The hyperfine ground state of a vacancy with 9 nuclei

A spin 1, S₁, has H = Σ A S₁·I (model values, MHz) with 3 × ¹⁴N (I = 1, A = 50), 3 × ¹¹B (I = 3/2, A = 4) and 3 × ¹⁴N (I = 1, A = 1). Bound the lowest energy E₀.

Bounds are rounded outwards (lower ones down, upper ones up), term by term in the sums for δ. Errors come from the printed bounds.

E₀ is at least the sum of the minima of H's parts, and for spins a ≤ b a dot product lies between −a(b+1) and ab. Nucleus by nucleus, E₀ ≥ −3×50×1×(1 + 1) − 3×4×1×(3/2 + 1) − 3×1×1×(1 + 1) = −336.

Call the groups' total spins S₂ to S₄. A star of bonds has no sign problem, so by Perron–Frobenius the ground state has each at its largest size, K = 3×1 = 3 for S₂, 3×3/2 = 9/2 for S₃ and 3×1 = 3 for S₄. Lieb–Mattis gives its total spin, S = |3 + 9/2 + 3 − 1| = 19/2. The collinear state gives E₀ ≤ −1×(50×3 + 4×9/2 + 1×3) = −171, and group by group E₀ ≥ −50×1×(3 + 1) − 4×1×(9/2 + 1) − 1×1×(3 + 1) = −226.

Slice the couplings into nested layers, each with one coupling to a sum of spins S(…):
  46 S₁·S₂ ≥ −46×1×(3 + 1) = −184
  3 S₁·S(2,3) ≥ −3×1×(15/2 + 1) = −25.5
  S₁·S(2,3,4) ≥ −1×1×(21/2 + 1) = −11.5
So E₀ ≥ −221.

Split S₁ into 2 spins 1/2, and minimize each alone. For spin 1/2 and A > 0 the ground state has every group up and the central spin down, mixed with single flip-flops. Its energy is −ΣAK/2 − δ, where the secular equation reads δ = Σ A²K/(2ΣAK + 2δ − A). Here 2ΣAK = 342 and A²K = 50²×3 = 7500, 4²×9/2 = 72, 1²×3 = 3. The right side falls with δ, so upper and lower bounds alternate, starting from half the largest A:
  δ ≤ 25 gives δ ≥ 7500/342 + 72/388 + 3/391 ≥ 21.92 + 0.18 + 0.007 = 22.107
  δ ≥ 22.107 gives δ ≤ 7500/336.214 + 72/382.214 + 3/385.214 ≤ 22.31 + 0.19 + 0.008 = 22.508
  δ ≤ 22.508 gives δ ≥ 7500/337.016 + 72/383.016 + 3/386.016 ≥ 22.254 + 0.187 + 0.007 = 22.448
  δ ≥ 22.448 gives δ ≤ 7500/336.896 + 72/382.896 + 3/385.896 ≤ 22.263 + 0.189 + 0.008 = 22.46
So E₀ ≥ −2×(342/4 + 22.46) = −215.92.

From above, couple spins of sizes a and b to c (a ⊗ b → c), step by step. In a coupled state Sᵢ acts as gᵢS(X) (projection theorem), with g = 1 at first. Joining X to Y adds the energy G times the product S(X)·S(Y), where G = Σ A gᵢgⱼ over the bonds between them:
  Align S(3,4) to 15/2: g = 2/5 for spin 3 and 3/5 for spin 9/2.
  S₁ with S₂, 1 ⊗ 3 → 2: product (6 − 2 − 12)/2 = −4, G = 50, energy −200; g scales by (2 − 4)/6 = −1/3 and 4/3.
  S(1,2) with S(3,4), 2 ⊗ 15/2 → 19/2: product (99.75 − 6 − 63.75)/2 = 15, G = 4×(−1/3)×(3/5) + 1×(−1/3)×(2/5) = −14/15, energy −14.
So E₀ ≤ −200 − 14 = −214, with S = 19/2.

Diagonalizing 10 states certifies −215.27 ≤ E₀ ≤ −215.26 MHz. Measured from the upper end, and relative to the 44.26 that it gains below the collinear state, the errors are 273% for nuclei, 24% for groups, 13% for layers, 1.5% for δ and 2.8% for the coupled state. At total Sᶻ = 19/2, ⟨Sᶻ⟩ ≈ −0.740 for S₁, 2.742 for S₂, 4.498 for S₃ and 3.000 for S₄.